Anticommuting sets for a compass model in a field on a star with four arms

Each site has a spin ½ with Pauli matrices X, Y, Z, and a string is a product of these. Enclose the lowest eigenvalue E₀ of
  (a) H = Y₁Y₂ + X₁X₃ + X₁X₄ + Z₁Z₅ − X₁ − 2X₂ − 2X₃ − 2X₄ − 2X₅
  (b) H = −X₁X₂ − Y₁Y₃ − X₁X₄ − Z₁Z₅ − 2Z₁ − 2Z₂ − 2Z₃ − 2Z₄ − 2Z₅

Bounds are rounded outwards (lower ones down, upper ones up). Percentages come from the rounded numbers as printed.

(a) Giving each term its own lowest eigenvalue, E₀ ≥ −13. These terms anticommute:
  Y₁Y₂ with X₁X₃, X₁X₄, Z₁Z₅, X₁, X₂
  X₁X₃ with Z₁Z₅
  X₁X₄ with Z₁Z₅
  Z₁Z₅ with X₁, X₅
A sum Σ aP of mutually anticommuting strings squares to Σ a², so it is at least −√(Σ a²). Splitting the terms into such groups,
  −2X₂ + Y₁Y₂ ≥ −√(4 + 1) = −√5
  −2X₅ + Z₁Z₅ ≥ −√(4 + 1) = −√5
  −X₁ − 2X₃ + X₁X₃ − 2X₄ + X₁X₄ ≥ −7 (term by term)
and E₀ ≥ −7 − 2√5 ≥ −11.4722.

Putting a = ⟨P⟩ gives Σ⟨P⟩² ≤ 1 on any such set. These inequalities can be added with weights, even where the sets overlap. The weighted sets
  2 × {Y₁Y₂, X₂}
  2 × {X₃}
  2 × {X₄}
  1 × {Y₁Y₂, X₁X₃, Z₁Z₅}
  1 × {Y₁Y₂, X₁X₄, Z₁Z₅}
  1 × {Y₁Y₂, Z₁Z₅, X₁}
  2 × {Z₁Z₅, X₅}
add up to 5⟨Y₁Y₂⟩² + ⟨X₁X₃⟩² + ⟨X₁X₄⟩² + 5⟨Z₁Z₅⟩² + ⟨X₁⟩² + 2⟨X₂⟩² + 2⟨X₃⟩² + 2⟨X₄⟩² + 2⟨X₅⟩² ≤ 11. By Cauchy–Schwarz, with each squared coupling divided by its coefficient in that sum,
  ⟨H⟩² ≤ 11·(1/5 + 1 + 1 + 1/5 + 1 + 4/2 + 4/2 + 4/2 + 4/2) = 627/5,
so E₀ ≥ −11.1983.

For an upper bound, start from the state with X₁ = −1, X₂ = X₃ = X₄ = X₅ = 1. With c = cos θ and s = sin θ, U = exp(iθG/2) has U†PU = cP + i·sPG if P anticommutes with G. Apply U in turn for
  G = Y₁Z₂, c₁ = 24/25, s₁ = 7/25
  G = Y₁X₃Z₅, c₂ = 24/25, s₂ = 7/25
Only products of the fixed strings have nonzero means in the starting state, so ⟨Y₁Y₂⟩ = −s₁ = −7/25, ⟨X₁X₃⟩ = ⟨X₁X₄⟩ = ⟨X₁⟩ = −c₁c₂ = −576/625, ⟨Z₁Z₅⟩ = −c₁s₂ = −168/625, ⟨X₂⟩ = c₁ = 24/25, ⟨X₃⟩ = ⟨X₄⟩ = 1, ⟨X₅⟩ = c₂ = 24/25. This gives ⟨H⟩ = −7/25 − 576/625 − 576/625 − 168/625 + 576/625 − 2·(24/25) − 2 − 2 − 2·(24/25) = −9.3104.

Hence −11.1983 ≤ E₀ ≤ −9.3104, a gap of 20% of the trial energy's depth below the spectrum's mean (at 0). Numerically (uncertified) E₀ ≈ −9.3166, so the lower bound has over 99% of the slack. In the numerical ground state the sets have Σ⟨P⟩² ≈ 1.00, 1.00, 1.00, 1.00, 1.00, 1.00, 1.00. Equality in the bound would need, among other things, ⟨X₁⟩ ≈ 0.98, ⟨X₁X₃⟩ ≈ −0.98 and ⟨X₁X₄⟩ ≈ −0.98, where that state has −0.90, −0.90 and −0.90.

(b) Term by term, E₀ ≥ −14. These terms anticommute:
  X₁X₂ with Y₁Y₃, Z₁Z₅, Z₁, Z₂
  Y₁Y₃ with X₁X₄, Z₁Z₅, Z₁, Z₃
  X₁X₄ with Z₁Z₅, Z₁, Z₄
Grouping the terms,
  −2Z₁ − X₁X₂ − Y₁Y₃ ≥ −√(4 + 1 + 1) = −√6
  −X₁X₄ − 2Z₄ ≥ −√(1 + 4) = −√5
  −2Z₂ − 2Z₃ − 2Z₅ − Z₁Z₅ ≥ −7 (term by term)
and E₀ ≥ −7 − √5 − √6 ≥ −11.6856.

The weighted sets
  4 × {X₁X₂, Z₂}
  3 × {X₁X₂, Y₁Y₃, Z₁}
  4 × {Y₁Y₃, Z₃}
  1 × {Y₁Y₃, X₁X₄, Z₁}
  4 × {X₁X₄, Z₄}
  4 × {Z₅}
  2 × {Y₁Y₃, X₁X₄, Z₁Z₅}
add up to 7⟨X₁X₂⟩² + 10⟨Y₁Y₃⟩² + 7⟨X₁X₄⟩² + 2⟨Z₁Z₅⟩² + 4⟨Z₁⟩² + 4⟨Z₂⟩² + 4⟨Z₃⟩² + 4⟨Z₄⟩² + 4⟨Z₅⟩² ≤ 22. By Cauchy–Schwarz,
  ⟨H⟩² ≤ 22·(1/7 + 1/10 + 1/7 + 1/2 + 4/4 + 4/4 + 4/4 + 4/4 + 4/4) = 4532/35,
so E₀ ≥ −11.3792.

For an upper bound, start from the state with Z₁ = Z₂ = Z₃ = Z₄ = Z₅ = 1. Apply U in turn for
  G = Y₁X₄, c₁ = 40/41, s₁ = −9/41
  G = X₁Y₂, c₂ = 40/41, s₂ = −9/41
  G = X₁Y₃, c₃ = 40/41, s₃ = 9/41
Then ⟨X₁X₂⟩ = −s₂ = 9/41, ⟨Y₁Y₃⟩ = c₁c₂s₃ = 14400/68921, ⟨X₁X₄⟩ = −s₁ = 9/41, ⟨Z₁Z₅⟩ = ⟨Z₁⟩ = c₁c₂c₃ = 64000/68921, ⟨Z₂⟩ = c₂ = 40/41, ⟨Z₃⟩ = c₃ = 40/41, ⟨Z₄⟩ = c₁ = 40/41, ⟨Z₅⟩ = 1. This gives ⟨H⟩ = −9/41 − 14400/68921 − 9/41 − 64000/68921 − 2·(64000/68921) − 2·(40/41) − 2·(40/41) − 2·(40/41) − 2 ≤ −11.2874.

Hence −11.3792 ≤ E₀ ≤ −11.2874, a gap of 0.81% of the trial energy's depth below the spectrum's mean (at 0). Numerically E₀ ≈ −11.2961, so the lower bound has 91% of the slack. In the ground state the sets have Σ⟨P⟩² ≈ 1.00, 0.96, 1.00, 0.96, 1.00, 1.00, 0.96. Equality in the bound would need, among other things, ⟨X₁X₂⟩ ≈ 0.28, ⟨X₁X₄⟩ ≈ 0.28 and ⟨Z₁⟩ ≈ 0.97, where that state has 0.20, 0.20 and 0.94.